A wire network of five cells at flux 3/8 per square

· 1 2 3
4 5 · ·

Equal digits mark the unit squares of one cell, and thin wires follow the cells' outlines. With f = 3/8 flux quanta per square, bound the lowest eigenvalue λ of (−i d/ds − a)², where a is the vector potential along a wire and junctions are Kirchhoff. In a superconductor, λ sets the Little–Parks shift of Tc.

Bounds are rounded outwards (lower ones down, upper ones up). Percentages come from the printed bounds.

From the picture's lower left corner, the junctions are at A(2, 2), B(3, 2), C(1, 1), D(2, 1), E(3, 1), F(1, 0). A ring of length P whose flux is δ from an integer costs at least (2πδ/P)². Share out each wire's kinetic energy among rings:

cells enclosed | wires | P | flux | level | share | share×level ≥
1 | AC AD CD | 4 | 3/8 | 9π²/256 | 1/2 | 0.173
2 | AB AD BE DE | 4 | 3/8 | 9π²/256 | 1/2 | 0.173
3 | BE BE′ | 4 | 3/8 | 9π²/256 | 1/2 | 0.173
4 | CF CF′ | 4 | 3/8 | 9π²/256 | 1/2 | 0.173
5 | CD CF DF | 4 | 3/8 | 9π²/256 | 1/2 | 0.173
1, 2, 3, 4, 5 | AB AC BE′ CF′ DE DF | 12 | 15/8 | π²/2304 | 1/2 | 0.002

No wire's shares may exceed 1 in all, and each wire collects share×level from every ring through it. The phase θ is for later.

wire | cells beside it | ℓ | θ = 2πf∫x dy | share used | cost per probability
AB | 2 | 1 | 0 | 1 | 0.173 + 0.002 = 0.175
AC | 1 | 2 | −3π/4 | 1 | 0.173 + 0.002 = 0.175
AD | 1, 2 | 1 | −3π/2 | 1 | 0.173 + 0.173 = 0.346
BE | 2, 3 | 1 | −9π/4 | 1 | 0.173 + 0.173 = 0.346
BE′ | 3 | 3 | −3π | 1 | 0.173 + 0.002 = 0.175
CD | 1, 5 | 1 | 0 | 1 | 0.173 + 0.173 = 0.346
CF | 4, 5 | 1 | −3π/4 | 1 | 0.173 + 0.173 = 0.346
CF′ | 4 | 3 | 0 | 1 | 0.173 + 0.002 = 0.175
DE | 2 | 1 | 0 | 1 | 0.173 + 0.002 = 0.175
DF | 5 | 2 | −3π/2 | 1 | 0.173 + 0.002 = 0.175

The cheapest wire bounds the whole, so λ ≥ 0.175, set by AB, AC, BE′, CF′, DE and DF. From above, London's trial state has constant modulus. If its phase winds (0, 1, 0, 0, 1) times around the cells, its loop currents 2πj obey Kirchhoff's equations, with lengths as resistances and winding − flux as the source:

4j₁ − j₂ − j₅ = −3/8
−j₁ + 4j₂ − j₃ = 1 − 3/8
−j₂ + 4j₃ = −3/8
4j₄ − j₅ = −3/8
−j₁ − j₄ + 4j₅ = 1 − 3/8

Thus j = (−11, 56, −25, −25, 56)/416, and Σj×(right side) = 743/3328. Times 4π², over the total length 16, this gives λ ≤ 0.5509. The windings (1, 0, 0, 0, 0) give the next-lowest value, 0.5628.

Solving on each wire gives an exact count. The levels below k² number Σ⌊kℓ/π⌋ plus the negative pivots of the Hermitian matrix with diagonal Σ cot kℓ and off-diagonals −Σexp(iθ)/sin kℓ.

Here every kℓ is below π, so only the pivots count.

k | pivots, A to F | count
0.662 | 2.82, 1.19, 1.70, 1.64, 0.417, 0.0028 | 0
0.6621 | 2.82, 1.19, 1.70, 1.64, 0.415, −0.00032 | 1

The count gives 0.43824 ≤ λ ≤ 0.43838. The rings reach 40% of that upper bound, and London's exceeds it by 26%.

The three methods at this and other fields:

flux f | rings' bound, best shares | λ | London's bound | windings
1/20 | 0.00900 | 0.0131 to 0.0132 | 0.0132 | (0, 0, 0, 0, 0)
1/10 | 0.0360 | 0.0524 to 0.0525 | 0.0527 | (0, 0, 0, 0, 0)
1/5 | 0.137 | 0.206 to 0.207 | 0.211 | (0, 0, 0, 0, 0)
3/10 | 0.176 | 0.365 to 0.366 | 0.475 | (0, 0, 0, 0, 0)
3/8 | 0.183 | 0.43824 to 0.43838 | 0.551 | (0, 1, 0, 0, 1)
2/5 | 0.197 | 0.446 to 0.447 | 0.540 | (0, 1, 0, 0, 1)
1/2 | 0.342 | 0.474 to 0.475 | 0.558 | (0, 1, 0, 0, 1)